A lower bound from an effective Hamiltonian: two C–N π bonds and one C–N σ bond of cyanamide with its N1–C bond stretched to 2.30 Å

Cyanamide (CH₂N₂, SMILES NC#N, with its heavy atoms numbered from the left), with its N1–C bond stretched from 1.32 to 2.30 Å. Its heavy atoms lie in the xy plane. Bond lengths in Å: C–N3 1.15. We keep 6 electrons in 6 localized RHF/6-31G orbitals, and freeze the other 16. Filled in the mean field: 1 = σ(N1–C), 2 = πz(C–N3), 3 = π(C–N3). Empty: 4 = σ*(N1–C), 5 = πz*(C–N3), 6 = π*(C–N3).
H = Σ h_pq E_pq + ½ Σ (pq|rs) (E_pq E_rs − δ_qr E_ps), where E_pq = a†_p↑ a_q↑ + a†_p↓ a_q↓. It is defined by these rounded integrals, in millihartree, with h_pq = h_qp and (pq|rs) = (qp|rs) = (rs|pq). Any others are small, and are set to zero.
h11 = −2311, h22 = −2574, h33 = −2573, h44 = −1868, h55 = −2253, h66 = −2251, h13 = 7, h14 = 432, h16 = −2, h25 = −58, h34 = 10, h36 = −60, h46 = 3
(11|11) = 500, (11|22) = 329, (11|33) = 327, (11|44) = 480, (11|55) = 367, (11|66) = 368, (22|22) = 522, (22|33) = 481, (22|44) = 284, (22|55) = 527, (22|66) = 487, (33|33) = 524, (33|44) = 283, (33|55) = 489, (33|66) = 526, (44|44) = 567, (44|55) = 314, (44|66) = 316, (55|55) = 556, (55|66) = 511, (66|66) = 554
(12|12) = 21, (13|13) = 20, (14|14) = 168, (15|15) = 35, (16|16) = 35, (23|23) = 21, (24|24) = 10, (25|25) = 161, (26|26) = 16, (34|34) = 10, (35|35) = 16, (36|36) = 160, (45|45) = 19, (46|46) = 19, (56|56) = 22
(11|14) = −51, (11|25) = 98, (11|34) = 2, (11|36) = 98, (11|46) = −2, (22|13) = −2, (22|14) = −102, (22|25) = −40, (22|34) = −3, (22|36) = −35, (33|13) = −2, (33|14) = −102, (33|16) = 2, (33|25) = −37, (33|34) = −4, (33|36) = −42, (44|13) = 4, (44|14) = 62, (44|25) = 72, (44|34) = 3, (44|36) = 72, (44|46) = −3, (55|13) = −2, (55|14) = −120, (55|25) = −22, (55|34) = −3, (55|36) = −20, (66|14) = −120, (66|16) = 3, (66|25) = −18, (66|34) = −5, (66|36) = −19
(12|15) = 26, (12|24) = −14, (12|45) = −19, (13|14) = 3, (13|16) = 26, (13|34) = −13, (13|36) = 2, (13|46) = −19, (14|25) = −43, (14|34) = 3, (14|36) = −43, (15|24) = −17, (15|45) = −25, (16|34) = −17, (16|46) = −25, (23|26) = −2, (23|35) = −3, (23|56) = 19, (24|45) = 13, (25|36) = 129, (25|46) = −2, (26|35) = 16, (34|46) = 13, (36|46) = −4

The aim is a lower bound on the lowest singlet level of one symmetry from a small matrix. The search is for the few configurations that have to be treated exactly. The exact low levels and their states were computed first, by diagonalization. No proof relies on them, but they were used to pose the problem, and help to choose the symmetry, where to start, which bounds to try or keep and when to stop. A ket such as |22ud00⟩ is the normalized, spin-adapted configuration with those occupations n1, n2, …, where u and d are single electrons that raise and lower the running spin by ½ (Condon–Shortley phases, creators in orbital order). Numbers are shown rounded, so 0.00 need not be exactly zero, and bounds are rounded outwards. Any number whose inputs aren't all shown comes from unrounded values, and a list of the lowest or largest may stop within a tie.

Setting up
Every term of H conserves the parity of n2 + n5. E₁ ≤ E₂ ≤ … are the levels of H on the 95 singlet configurations of 6 electrons with n2 + n5 even.
Measure energies from ⟨222000|H|222000⟩ = 2h11 + 2h22 + 2h33 + (11|11) + (22|22) + (33|33) + 4(11|22) + 4(11|33) + 4(22|33) − 2(12|12) − 2(13|13) − 2(23|23) = −2·2311 − 2·2574 − 2·2573 + 500 + 522 + 524 + 4·329 + 4·327 + 4·481 − 2·21 − 2·20 − 2·21 = −8946. The mean field of |222000⟩, F_pq = h_pq + Σ_r n_r [(pq|rr) − ½(pr|rq)], has F11 = −540, F22 = −474, F33 = −474, F44 = 38, F55 = 301 and F66 = 300, with the rest at most 1 in size.
The lowest diagonal energies:
  |222000⟩ at 0
  ⟨22ud00|H|22ud00⟩ = F44 − F33 − (33|44) + 2(34|34) = 38 + 474 − 283 + 2·10 = 249 (π → σ*)
  ⟨u22d00|H|u22d00⟩ = F44 − F11 − (11|44) + 2(14|14) = 38 + 540 − 480 + 2·168 = 434 (σ → σ*)
  |u2200d⟩ at 542, |u2du0d⟩ at 563.5, |ud2ud0⟩ at 565

Round 1
Gershgorin's theorem, with positive weights w, comes from a square (w_g c_f ± w_f c_g)² in the amplitudes of each two coupled configurations. Outside a chosen model space, it puts H above the diagonal matrix G_f = H_ff − R_f/w_f, with R_f = Σ |H_fg| w_g over the others outside. If the model space has m configurations, then by min-max level m + 1 is at least the lowest row G_f.
Take |222000⟩ as the model space. To reach a target t, start at w = 1 and keep raising each weight to the first whole number above R_f/(H_ff − t).
Take the target t = −420, the best for the fold below of ten that were tried, each raised by bisection as far as limited weights allow. 18 rows fall short, the worst needing 1202/669 = 1.8 for |22ud00⟩, 1504/854 = 1.8 for |u22d00⟩ and 1318/988 = 1.3 for |22u00d⟩. The weights settle at 8 for |u22d00⟩; 6 for |u2du0d⟩, |ud2ud0⟩, |22u00d⟩, |2u20d0⟩, |u2ud0d⟩ and |uu2dd0⟩; 2 to 5 for 58 more; 1 elsewhere. For example:
  |u22d00⟩: 434 − (160·5 to |uuuddd⟩ + 160·5 to |022200⟩ + 4994 to 27 others)/8 = −390
Let i and j run over a model space, and on the span of the other configurations let H be at least a diagonal matrix with entries b_f > e. Completing the square in their amplitudes folds them into the effective Hamiltonian M_ij = H_ij − Σ_f H_if H_fj/(b_f − e) (Löwdin's partitioning). As H − e has no more negative eigenvalues than M − e, and M falls as e rises, level k is at least the lesser of e and M's k-th eigenvalue.
Fold into |222000⟩, with b_f = G_f and e = −587. This e is a round value near the best one, which was found numerically. The largest terms:
  |220002⟩: coupling 160; H_ff = 842, b_f − e = 415
  |2uu0dd⟩: coupling −196; H_ff = 998.5, b_f − e = 231
  |2ud0ud⟩: coupling −145; H_ff = 731.5, b_f − e = 195
  |022200⟩: coupling 168; H_ff = 639, b_f − e = 211
Then:
  M11 = 0 − 196²/231 − 168²/211 − 145²/195 − … = −588.6
So E₁ ≥ −588.6.
A configuration with the coupling v to M's eigenvector costs the bound v²/(b_f − e), against a second-order estimate of v²/(H_ff − e). Moving it into the model space should save about the difference, but moving in a low configuration may instead raise every b_f.
Candidates:
  |22u00d⟩: H_ff = 568, v = 0, cost 0, estimate 0
  |2uu0dd⟩: H_ff = 998.5, v = −196, cost 166, estimate 24
  |u22d00⟩: H_ff = 434, v = 0, cost 0, estimate 0
  |022200⟩: H_ff = 639, v = 168, cost 134, estimate 23
Moving in each one, with a new scan of the targets for each:
  |22u00d⟩, with t = −390: E₁ ≥ −560
  |2uu0dd⟩, with t = −390: E₁ ≥ −536
  |u22d00⟩, with t = −340: E₁ ≥ −547
  |022200⟩, with t = −380: E₁ ≥ −503

Round 2
Take |222000⟩ and |022200⟩ as the model space.
Take the target t = −380. 18 rows fall short, the worst needing 1198/629 = 1.9 for |22ud00⟩, 1344/814 = 1.7 for |u22d00⟩ and 1318/948 = 1.4 for |22u00d⟩. The weights settle at 8 for |u22d00⟩; 7 for |22ud00⟩, |22u00d⟩ and |2u20d0⟩; 2 to 6 for 70 more; 1 elsewhere. For example:
  |u22d00⟩: 434 − (160·5 to |uuuddd⟩ + 161·4 to |u02d20⟩ + 4561 to 26 others)/8 = −317
Fold into |222000⟩ and |022200⟩, with b_f = G_f and e = −503. The largest terms:
  |220002⟩: couplings 160, 0; H_ff = 842, b_f − e = 235
  |2uu0dd⟩: couplings −196, 0; H_ff = 998.5, b_f − e = 312
  |202020⟩: couplings 161, 0; H_ff = 842, b_f − e = 274
  |u22d00⟩: couplings 0, 160; H_ff = 434, b_f − e = 186
  |0uu2dd⟩: couplings 0, −196; H_ff = 1616.5, b_f − e = 473
Then:
  M11 = 0 − 196²/312 − 160²/235 − 161²/274 − … = −479.3
  M22 = 639 − 160²/186 − 196²/473 − 145²/273 − … = 159.3
  M12 = 168 − 45·74/162 − 45·74/168 − 60·5/147 + … = 121.3
M's lower triangle:
  |222000⟩: −479.28
  |022200⟩: 121.3, 159.26
Its eigenvalues are −501.5 and 181.5. So E₁ ≥ −503.
The eigenvector for E₁ is (0.98, −0.18). Candidates:
  |22u00d⟩: H_ff = 568, v = 0, cost 0, estimate 0
  |220002⟩: H_ff = 842, v = 157, cost 105, estimate 18
  |2uu0dd⟩: H_ff = 998.5, v = −193, cost 119, estimate 25
  |202020⟩: H_ff = 842, v = 158, cost 92, estimate 19
  |u22d00⟩: H_ff = 434, v = −28.8, cost 4.5, estimate 0.89
Moving in each pair, with a new scan of the targets for each:
  |22u00d⟩ and |220002⟩, with t = 0.2 H_ff − 390: E₁ ≥ −461
  |22u00d⟩ and |2uu0dd⟩, with t = −330: E₁ ≥ −452
  |22u00d⟩ and |202020⟩, with t = −330: E₁ ≥ −451
  |22u00d⟩ and |u22d00⟩, with t = 0.2 H_ff − 370: E₁ ≥ −480
  |220002⟩ and |2uu0dd⟩, with t = −330: E₁ ≥ −441
  |220002⟩ and |202020⟩, with t = −360: E₁ ≥ −410
  |220002⟩ and |u22d00⟩, with t = −330: E₁ ≥ −442
  |2uu0dd⟩ and |202020⟩, with t = −340: E₁ ≥ −395
  |2uu0dd⟩ and |u22d00⟩, with t = 0.2 H_ff − 370: E₁ ≥ −466
  |202020⟩ and |u22d00⟩, with t = 0.2 H_ff − 380: E₁ ≥ −449

Round 3
Take |222000⟩, |022200⟩, |2uu0dd⟩ and |202020⟩ as the model space.
Take the target t = −340. 17 rows fall short, the worst needing 1196/589 = 2.0 for |22ud00⟩, 1344/774 = 1.7 for |u22d00⟩ and 1297/908 = 1.4 for |22u00d⟩. The weights settle at 8 for |u22d00⟩; 7 for |22ud00⟩, |22u00d⟩ and |2u20d0⟩; 2 to 6 for 64 more; 1 elsewhere. For example:
  |u22d00⟩: 434 − (160·5 to |uuuddd⟩ + 161·4 to |u02d20⟩ + 4490 to 26 others)/8 = −308
Fold into |222000⟩, |022200⟩, |2uu0dd⟩ and |202020⟩, with b_f = G_f and e = −395. The largest terms:
  |220002⟩: couplings 160, 0, −223, 0; H_ff = 842, b_f − e = 381
  |2ud0ud⟩: couplings −145, 0, 250, −91; H_ff = 731.5, b_f − e = 241
  |u22d00⟩: couplings 0, 160, 0, 0; H_ff = 434, b_f − e = 87
  |020202⟩: couplings 0, 160, 0, 0; H_ff = 1461, b_f − e = 109
  |0uu2dd⟩: couplings 0, −196, 168, 0; H_ff = 1616.5, b_f − e = 326
  |002220⟩: couplings 0, 161, 0, 168; H_ff = 1459, b_f − e = 360
Then:
  M11 = 0 − 145²/241 − 160²/381 − 60²/98 − … = −265.7
  M22 = 639 − 160²/87 − 160²/109 − 196²/326 − … = −261.1
  M33 = 998.5 − 250²/241 − 223²/381 − 168²/326 − … = 337.2
  M44 = 842 − 168²/360 − 160²/737 − 91²/241 − … = 608.4
  M13 = −195.7 + 145·250/241 + 160·223/381 + 60·37/98 + … = 105.9
M's lower triangle:
  |222000⟩: −265.7
  |022200⟩: 113.6, −261.1
  |2uu0dd⟩: 105.9, 138.0, 337.2
  |202020⟩: 82.2, −103.9, −29.0, 608.4
Its eigenvalues are −394.8, −204.6, 387.4 and 630.8. So E₁ ≥ −395.

A trial state for E₁
Let ψ be the normalized lowest state in a trial space of selected configurations, with the mean μ (an upper bound), the residual r = (H − μ)ψ and the variance σ² = |r|². Select |222000⟩, |022200⟩, |2uu0dd⟩ and |202020⟩. Then μ = −90.3 and σ² = 45300. Here ψ = 0.96|222000⟩ − 0.22|022200⟩ + 0.15|2uu0dd⟩ − 0.13|202020⟩.

Result
So E₁ lies in [−395, −90.3], a window of 304.7. Diagonalization gives E₁ = −141.8 and E₂ = 78 (computed).

A second case: one C–N π bond and one C–N σ bond of cyanamide with its N1–C bond stretched to 1.90 Å

Cyanamide (CH₂N₂, SMILES NC#N, with its heavy atoms numbered from the left), with its N1–C bond stretched from 1.32 to 1.90 Å. Its heavy atoms lie in the xy plane. Bond lengths in Å: C–N3 1.15. We keep 4 electrons in 4 localized RHF/6-31G orbitals, and freeze the other 18. Filled in the mean field: 1 = σ(N1–C), 2 = πy(C–N3). Empty: 3 = σ*(N1–C), 4 = π*(C–N3).
Now H has these integrals:
h11 = −1860, h22 = −1669, h33 = −1396, h44 = −1331, h13 = 198, h14 = −1, h23 = 1, h24 = −138, h34 = 2
(11|11) = 560, (11|22) = 334, (11|33) = 560, (11|44) = 378, (22|22) = 526, (22|33) = 321, (22|44) = 526, (33|33) = 619, (33|44) = 364, (44|44) = 552
(12|12) = 18, (13|13) = 175, (14|14) = 31, (23|23) = 12, (24|24) = 160, (34|34) = 24
(11|12) = 2, (11|13) = −20, (11|14) = 1, (11|23) = 4, (11|24) = 101, (11|34) = −4, (22|12) = −2, (22|13) = −96, (22|14) = 1, (22|23) = −4, (22|24) = −41, (33|12) = 4, (33|13) = 45, (33|14) = 2, (33|23) = 4, (33|24) = 91, (33|34) = −5, (44|12) = −1, (44|13) = −110, (44|14) = 2, (44|23) = −5, (44|24) = −17, (44|34) = −2
(12|13) = 4, (12|14) = 22, (12|23) = −14, (12|34) = −19, (13|23) = 3, (13|24) = −40, (14|23) = −18, (14|24) = 1, (14|34) = −26, (23|24) = 2, (23|34) = 16, (24|34) = −4

The aim is a lower bound on the lowest singlet level from a small matrix. The search is for the few configurations that have to be treated exactly. Again the exact levels and states were used to pose the problem, and help to choose where to start, which bounds to try or keep and when to stop.

Setting up
E₁ ≤ E₂ ≤ … are the levels of H on the 20 singlet configurations of 4 electrons.
Measure energies from ⟨2200|H|2200⟩ = 2h11 + 2h22 + (11|11) + (22|22) + 4(11|22) − 2(12|12) = −2·1860 − 2·1669 + 560 + 526 + 4·334 − 2·18 = −4672. The mean field of |2200⟩ has F11 = −650, F22 = −493, F33 = 179, F44 = 286 and F34 = −8, with the rest at most 2 in size.
The lowest diagonal energies:
  |2200⟩ at 0
  ⟨2ud0|H|2ud0⟩ = F33 − F22 − (22|33) + 2(23|23) = 179 + 493 − 321 + 2·12 = 375 (πy → σ*)
  ⟨2u0d|H|2u0d⟩ = F44 − F22 − (22|44) + 2(24|24) = 286 + 493 − 526 + 2·160 = 573 (πy → π*)
  ⟨u2d0|H|u2d0⟩ = F33 − F11 − (11|33) + 2(13|13) = 179 + 650 − 560 + 2·175 = 619 (σ → σ*)

Round 1
Take |2200⟩ as the model space. Equal weights give:
  |2ud0⟩: 375 − (155 to |ud20⟩ + 149 to |20ud⟩ + 31 to |0ud2⟩ + 106 to 12 others) = −66
  |2u0d⟩: 573 − (175 to |0u2d⟩ + 62 to |u0d2⟩ + 61 to |u2d0⟩ + 131 to 11 others) = 144
The other 17 rows are at least 154. So E₂ ≥ −66. Ten targets for unequal weights were also tried in the fold below, but gain little or nothing.
Fold into |2200⟩, with b_f = G_f and e = −104. This e is a round value near the best one, which was found numerically. The largest terms:
  |2002⟩: coupling 160; H_ff = 852, b_f − e = 586
  |uudd⟩: coupling 38; H_ff = 1046, b_f − e = 553
  |udud⟩: coupling 58; H_ff = 752, b_f − e = 348
  |0220⟩: coupling 175; H_ff = 947, b_f − e = 645
Then:
  M11 = 0 − 175²/645 − 160²/586 − 58²/348 − … = −104.45
So E₁ ≥ −104.5.
Candidates:
  |2ud0⟩: H_ff = 375, v = 1.4, cost 0.052, estimate 0.004
  |20ud⟩: H_ff = 843, v = 2.8, cost 0.016, estimate 0.008
  |2002⟩: H_ff = 852, v = 160, cost 44, estimate 27
  |udud⟩: H_ff = 752, v = 58, cost 9.7, estimate 3.9
  |0220⟩: H_ff = 947, v = 175, cost 47, estimate 29
Moving in each pair, with a new scan of the targets for each, but keeping equal weights where they do nearly as well:
  |2ud0⟩ and |20ud⟩, with equal weights: E₁ ≥ −102.79
  |2ud0⟩ and |2002⟩, with equal weights: E₁ ≥ −87.94
  |2ud0⟩ and |udud⟩, with equal weights: E₁ ≥ −96.59
  |2ud0⟩ and |0220⟩, with t = 360: E₁ ≥ −77.05
  |20ud⟩ and |2002⟩, with equal weights: E₁ ≥ −88.26
  |20ud⟩ and |udud⟩, with equal weights: E₁ ≥ −96.60
  |20ud⟩ and |0220⟩, with equal weights: E₁ ≥ −86.75
  |2002⟩ and |udud⟩, with equal weights: E₁ ≥ −82.35
  |2002⟩ and |0220⟩, with t = 240: E₁ ≥ −68.18
  |udud⟩ and |0220⟩, with equal weights: E₁ ≥ −81.59

Round 2
Take |2200⟩, |2002⟩ and |0220⟩ as the model space.
Take the target t = 240. Two rows fall short, needing 430/135 = 3.2 for |2ud0⟩ and 394/333 = 1.2 for |2u0d⟩. The weights settle at 6 for |2ud0⟩; 2 for |2u0d⟩, |u2d0⟩, |u20d⟩, |udud⟩, |20ud⟩ and |ud20⟩; 1 elsewhere. For example:
  |2ud0⟩: 375 − (155·2 to |ud20⟩ + 149·2 to |20ud⟩ + 150.6 to 11 others)/6 = 249
Fold into |2200⟩, |2002⟩ and |0220⟩, with b_f = G_f and e = −68.18. The largest terms:
  |2u0d⟩: couplings 1.4, 35, 0; H_ff = 573, b_f − e = 391
  |u2d0⟩: couplings 0, 0, 92; H_ff = 619, b_f − e = 456
  |uudd⟩: couplings 38, 69, 69; H_ff = 1046, b_f − e = 373
  |udud⟩: couplings 58, 2, 2; H_ff = 752, b_f − e = 535
  |0022⟩: couplings 0, 175, 160; H_ff = 1797, b_f − e = 1565
Then:
  M11 = 0 − 58²/535 − 38²/373 − 31²/1310 − … = −11.18
  M22 = 852 − 175²/1565 − 69²/373 − 35²/391 − … = 814.30
  M33 = 947 − 92²/456 − 160²/1565 − 69²/373 − … = 897.74
  M23 = 0 − 175·160/1565 − 69·69/373 − 24·18/909 + … = −31.70
  M12 = 160 − 38·69/373 − 31·18/1310 − 12·24/909 + … = 151.96
M's lower triangle:
  |2200⟩: −11.18
  |2002⟩: 151.96, 814.304
  |0220⟩: 166.98, −31.70, 897.74
Its eigenvalues are −68.17, 841.35 and 927.68. So E₁ ≥ −68.18.
The eigenvector for E₁ is (0.97, −0.17, −0.17). Candidates:
  |2ud0⟩: H_ff = 375, v = 3.3, cost 0.035, estimate 0.025
  |20ud⟩: H_ff = 843, v = 4.7, cost 0.070, estimate 0.024
  |uudd⟩: H_ff = 1046, v = 13, cost 0.45, estimate 0.15
  |udud⟩: H_ff = 752, v = 56, cost 5.8, estimate 3.8
  |0022⟩: H_ff = 1797, v = −58, cost 2.2, estimate 1.8
Moving in each pair, with a new scan of the targets for each, but keeping equal weights where they do nearly as well:
  |2ud0⟩ and |20ud⟩, with t = 360: E₁ ≥ −67.89
  |2ud0⟩ and |uudd⟩, with equal weights: E₁ ≥ −67.48
  |2ud0⟩ and |udud⟩, with t = 400: E₁ ≥ −65.96
  |2ud0⟩ and |0022⟩, with t = 370: E₁ ≥ −67.73
  |20ud⟩ and |uudd⟩, with equal weights: E₁ ≥ −67.50
  |20ud⟩ and |udud⟩, with t = 230: E₁ ≥ −66.01
  |20ud⟩ and |0022⟩, with t = 290: E₁ ≥ −68.03
  |uudd⟩ and |udud⟩, with t = 240: E₁ ≥ −65.98
  |uudd⟩ and |0022⟩, with t = 160: E₁ ≥ −67.27
  |udud⟩ and |0022⟩, with t = 240: E₁ ≥ −65.89

Round 3
Take |2200⟩, |2002⟩, |0220⟩, |udud⟩ and |0022⟩ as the model space.
Take the target t = 240. Two rows fall short, needing 427/135 = 3.2 for |2ud0⟩ and 375/333 = 1.1 for |2u0d⟩. The weights settle at 6 for |2ud0⟩; 2 for |2u0d⟩, |u2d0⟩, |u20d⟩, |20ud⟩ and |ud20⟩; 1 elsewhere. For example:
  |2ud0⟩: 375 − (155·2 to |ud20⟩ + 149·2 to |20ud⟩ + 146 to 10 others)/6 = 249
Fold into |2200⟩, |2002⟩, |0220⟩, |udud⟩ and |0022⟩, with b_f = G_f and e = −65.89. The largest terms:
  |2u0d⟩: couplings 1.4, 35, 0, 18, 0; H_ff = 573, b_f − e = 407
  |2020⟩: couplings 12, 24, 18, −20, 31; H_ff = 1229, b_f − e = 978
  |u2d0⟩: couplings 0, 0, 92, 11, 0; H_ff = 619, b_f − e = 465
  |uudd⟩: couplings 38, 69, 69, 253, 38; H_ff = 1046, b_f − e = 915
  |u0d2⟩: couplings 0, −23, 0, −19, 69; H_ff = 1470, b_f − e = 914
  |0u2d⟩: couplings 0, 0, −18, −53, 16; H_ff = 1519, b_f − e = 894
Then:
  M11 = 0 − 38²/915 − 31²/1359 − 12²/978 − … = −2.55
  M22 = 852 − 69²/915 − 35²/407 − 24²/978 − … = 841.75
  M33 = 947 − 92²/465 − 69²/915 − 24²/1359 − … = 922.15
  M44 = 752 − 253²/915 − 53²/894 − 18²/407 − … = 675.74
  M34 = 2 − 69·253/915 − 92·11/465 − 18·53/894 + … = −19.53
M's lower triangle:
  |2200⟩: −2.55
  |2002⟩: 156.41, 841.75
  |0220⟩: 171.42, −6.14, 922.15
  |udud⟩: 47.85, −18.36, −19.53, 675.737
  |0022⟩: −2.21, 172.93, 156.60, 50.87, 1788.656
Its eigenvalues are −65.89, 674.80, 841.43, 927.52 and 1847.88. So E₁ ≥ −65.89.

A trial state for E₁
Select |2200⟩, |2002⟩, |0220⟩, |udud⟩ and |0022⟩. Then μ = −64.39 and σ² = 1140. Here ψ = 0.97|2200⟩ − 0.17|2002⟩ − 0.17|0220⟩ − 0.07|udud⟩ + 0.03|0022⟩.
The largest |r| are 24 on |0202⟩, 17 on |u2d0⟩ and 7.6 on |u0d2⟩. Totals above each cut:
  above 20: one configuration, gain 0.37, share 53%
  above 10: two configurations, gain 0.78, share 77%
  above 5: six configurations, gain 0.94, share 94%
  above 3: 10 configurations, gain 1.0, share 99.1%
Here the gains are second-order estimates, and the shares are parts of |r|². Add all above 5, which takes the trial space from five to 11 configurations. Then μ = −65.397 and σ² = 65.9.

Result
So E₁ lies in [−65.89, −65.3], a window of 0.59. Diagonalization gives E₁ = −65.468 and E₂ = 276 (computed).